A one-dimensional cluster A₃B with contact forces

The real line holds three bosons A of mass 5 and one particle B of mass 2. H = Σpᵢ²/2mᵢ + Σgᵢⱼδ(xᵢ − xⱼ) over six pairs (ħ = 1), where g(AA) = −4 and g(AB) = −1. Is A₃B stable, and where is the bottom E of its spectrum?

Decimal bounds, including those on the margin of stability, are rounded outwards (lower ones down, upper ones up). Percentages come from the printed bounds.

A pair of reduced mass μ has the cusp exp(−κ|x|), with κ = −μg: κ(AA) = 4 × 5/2 = 10 and κ(AB) = 1 × 10/7 = 10/7. So A₂ is bound at −½ × 10 × 4 = −20 and AB is bound at −½ × 10/7 × 1 = −5/7.

Hall–Post: the internal kinetic energy is the sum of the pairs' relative ones with weights (mᵢ + mⱼ)/17, and each weight divides that pair's energy. That gives E ≥ −3 × 20/(10/17) − 3 × (5/7)/(7/17) = −5253/49 ≥ −107.2041.

Barta: E is at least the least Hψ/ψ of any positive ψ. The product ψ of the six cusps cancels every δ, and decays in each gap at the rate a = Σκ of the pairs spanning it. With vᵢ = −∂ᵢ ln ψ/mᵢ, the two orderings up to reflection have
ordering | a | v | Hψ/ψ = −Σ½mv² | probability
AAAB | 150/7, 160/7, 30/7 | −30/7, −2/7, 26/7, 15/7 | −2250/49 − 10/49 − 1690/49 − 225/49 = −4175/49 | 5/6
AABA | 150/7, 160/7, 150/7 | −30/7, −2/7, 5/7, 30/7 | −2250/49 − 10/49 − 25/49 − 2250/49 = −4535/49 | 1/6
The least value, in AABA, proves E ≥ −4535/49 ≥ −92.5511. The probabilities go as 1/Πa, and averaging gives E ≤ −605/7 ≤ −86.4285.

The v need not be a gradient. Squaring ∂ᵢ + mᵢvᵢ proves E ≥ −max Σ½mv² whenever the separation speeds of two neighbours, before and after their exchange, add up to at least −2g: 8 for AA and 2 for AB. The optimum rounds to this, with v reversed and negated in mirror images.
ordering | v | Σ½mv²
AAAB | −4.32, −0.32, 3.68, 2.4 | 86.528
AABA | −4.2, −0.2, 0.8, 4.08 | 86.456
In AAAB, for instance, AA has 2 × 4 = 8 and AB has −1.28 + 3.28 = 2 with AABA. Hence E ≥ −86.528.

For an upper bound, let the rate in a gap depend freely on the two groups that it separates: a = 21.4 for A–A₂B, 4.7 for B–A₃ and 23 for A₂–AB.
ordering | probability | v | Σ½mv² | contacts Σga
AAAB | 0.8199 | −4.28, −0.32, 3.66, 2.35 | 85.06 | −85.6 − 92 − 4.7 = −182.3
AABA | 0.1801 | −4.28, −0.32, 0.8, 4.28 | 92.49 | −85.6 − 23 − 21.4 = −130
The unrounded entries give E ≤ −86.4815, and sums of 3, 8 and 24 such functions, with identical particles told apart and then symmetrized, give −86.4879, −86.4925 and −86.4934 (0.54 s).

Against E ≤ −86.4934, relative gaps are 24% for Hall–Post, 7.0% for Barta and 0.024% for the unrounded v, whose bound is −86.5143 (5 ms). Uncertified, the optimum's multipliers (and the trial state) give probability 0.810 (0.816) to AAAB and 0.190 (0.184) to AABA, while ⟨δ⟩ is 13.42 (13.42) for AA and 3.98 (3.98) for AB.

The same bound on the fragments gives thresholds of −80 for B + A₃, at least −22.8849 for A + A₂B and −145/7 for A₂ + AB. So A₃B is stable, by at least 6.4934 and at most 6.5143, against B + A₃.